Cutting a 10-site piece of the triangular lattice into fragments: lower bounds in the Hubbard model

The sites, with one orbital each, lie on a triangular grid:

   1   2
     3   4   5
       6   7   8
 9  10

The 15 nearest-neighbour bonds are 1–2–3–4–5, 6–7–8, 9–10, 1–3, 2–4, 3–6, 4–6, 4–7, 5–7, 5–8 and 6–10. The Hamiltonian is H = −t Σ hᵢⱼ + Σ εᵢnᵢ + U Σ nᵢ↑nᵢ↓, where hᵢⱼ = Σσ (c†ᵢσ cⱼσ + h.c.) hops along a bond. Here t = 1 and U = 2, so energies are in units of t. The site energy εᵢ is −3 on site 4, and 0 elsewhere.

We bound E₀, the lowest energy of this finite lattice model with 10 electrons, using interacting pieces of at most six sites.

Bounds are rounded outwards (lower ones down, upper ones up), unless marked “about”. Gaps and percentages come from the printed numbers.

From above, the best determinant found gives −13.342 and a Lanczos vector of spin 0 over 63,504 determinants gives E₀ ≤ −13.911, with a hopping energy of −13.0. For a lower bound, put xᵢ = nᵢ − 1 and qᵢ = xᵢ²/2. Since Σxᵢ = 0, the on-site terms equal 2Σqᵢ − 3x₄ − 3, and any multiple μΣxᵢ can be subtracted. If H is cut into pieces, E₀ is at least the sum of their lowest eigenvalues, each taken over all electron numbers N and spins S (Anderson's bound).

Start with the stars (a site and its neighbours). A piece that lies inside a larger one is dropped. Each term is shared equally among those of the five pieces that contain it. Here μ = 0, which leaves a constant of −3. Like pieces share a row.

piece | how many | N, S | energy ≥
−(h₁₂ + h₁₃) − 0.5(h₂₃ + h₂₄) − (1/3)(h₃₄ + h₃₆) − 0.25h₄₆ + 2q₁ + q₂ + (2/3)q₃ + 0.5q₄ + 0.4q₆ − 0.75x₄ | 2 | 5, 1/2 | −3.361
−0.5(h₂₃ + h₂₄ + h₄₅ + h₅₇) − (1/3)(h₃₄ + h₃₆ + h₄₇ + h₆₇) − 0.25h₄₆ + q₂ + q₅ + (2/3)(q₃ + q₇) + 0.5q₄ + 0.4q₆ − 0.75x₄ | 1 | 6, 0 | −2.714
−(1/3)(h₃₄ + h₃₆ + h₄₇ + h₆₇) − 0.25h₄₆ − 0.5h₆,₁₀ + (2/3)(q₃ + q₇) + 0.5q₄ + 0.4q₆ + q₁₀ − 0.75x₄ | 1 | 5, 1/2 | −1.752
−0.5h₆,₁₀ − h₉,₁₀ + 0.4q₆ + 2q₉ + q₁₀ | 1 | 3, 1/2 | −1.595

So E₀ ≥ −3 − 2×3.361 − 2.714 − 1.752 − 1.595 = −15.783. The pieces' ground states disagree: ⟨h₄₆⟩ is −0.31 in {2, 3, 4, 5, 6, 7} but 0.70 in {4, 5, 6, 7, 8} (the symmetry-averaged trial state has 0.24), and ⟨q₄⟩ is 0.228 in {2, 3, 4, 5, 6, 7} but 0.392 in {4, 5, 6, 7, 8} (the trial state has 0.368). Moving a little of a term to the piece where it contributes the higher energy raises the sum.

The next table tunes the shares, then adds a free-electron piece that spans the whole graph (its minimum is −Σ|one-electron levels|), and then lets overlapping pieces trade terms Sᵢ·Sⱼ, xᵢxⱼ and longer hops that cancel in the sum. Each entry has its own tuned μ. A linking piece is a bond that those rings miss, with its neighbours if that makes at most six.

pieces | how many | sites in each | equal | tuned | free piece | trades | gap/hopping energy | seconds
bonds | 15 | 2 | −28.793 | −28.414 | −16.186 | −16.186 | 18% | 0.5
stars | 5 | 3–6 | −15.769 | −14.672 | −14.466 | −14.224 | 2.4% | 5.7
connected triples | 25 | 3 | −20.831 | −16.609 | −14.883 | −14.828 | 7.1% | 2.6
connected sets of four | 42 | 4 | −20.177 | −14.921 | −14.590 | −14.481 | 4.4% | 10
fused triangles (joined in pairs where they share a bond) with linking pieces | 5 | 4–6 | −15.576 | −14.791 | −14.491 | −14.374 | 3.6% | 3.0

For the stars, the three steps remove 59%, 11% and 13% of the equal shares' gap. Without the free piece, the tuned bonds do worse than simply dropping U, which gives about −18.79.

Here is a whole certificate on the fused triangles with linking pieces, with the shares from the column “trades” rounded. Here μ = 0.3, which leaves a constant of −3. Copies are images under the symmetry (1↔8, 2↔5, 3↔7). A piece's slack is its mean in the symmetry-averaged trial state less its bound.

piece | copies | N, S | energy ≥ | slack
−0.91h₁₂ − 0.78h₁₃ − 0.22h₁₄ − 0.69h₂₃ − 0.45h₂₄ − 0.39h₃₄ + 2(q₁ + q₂) + 1.84q₃ + 0.84q₄ − 0.22(x₁ + x₂) − 0.18x₃ − 0.53x₄ − 0.09x₃x₄ − 0.01S₃·S₄ | 2 | 4, 0 | −1.743 | 0.100
0.01(q₃ + q₄) − 0.01x₄ + 0.01S₃·S₄ | 2 | 2, 0 | −0.008 | 0.007
−0.29(h₃₄ + h₄₇) − 0.6(h₃₆ + h₆₇) − 0.19h₃₇ − 0.09(h₃₉ + h₇₉) − 0.05(h₃,₁₀ + h₇,₁₀) − 0.61h₄₆ − 0.04h₄₉ − 0.12h₄,₁₀ + 0.07h₆₉ − 0.97h₆,₁₀ − 1.01h₉,₁₀ + 0.15(q₃ + q₇) + 0.3q₄ + 2(q₆ + q₉ + q₁₀) − 0.22(x₃ + x₇) − 0.5x₄ − 0.57x₆ − 0.32x₉ − 0.3x₁₀ + 0.09(x₃x₄ + x₄x₇) | 1 | 6, 0 | −3.211 | 0.103
−0.09(h₁₂ + h₅₈) − 0.22(h₁₃ + h₇₈) + 0.22(h₁₄ + h₄₈) − 0.31(h₂₃ + h₅₇) − 0.55(h₂₄ + h₄₅) − 0.32(h₃₄ + h₄₇) − 0.4(h₃₆ + h₆₇) + 0.19h₃₇ + 0.09(h₃₉ + h₇₉) + 0.05(h₃,₁₀ + h₇,₁₀) − 0.39h₄₆ + 0.04h₄₉ + 0.12h₄,₁₀ − 0.07h₆₉ − 0.03h₆,₁₀ + 0.01h₉,₁₀ − 0.08(x₁ + x₂ + x₅ + x₈) + 0.1(x₃ + x₇) − 1.72x₄ + 0.27x₆ + 0.02x₉ | 1 | free | −4.708 | 0.194

So E₀ ≥ −3 − 2×1.743 − 2×0.008 − 3.211 − 4.708 = −14.421. The slacks of all copies add up to 0.511, which is this certificate's gap up to rounding, and 39% of that lies in the piece on {1, 2, 3, 4} and its image. The best entry in the table of all the cuts gives −14.224 ≤ E₀ ≤ −13.911.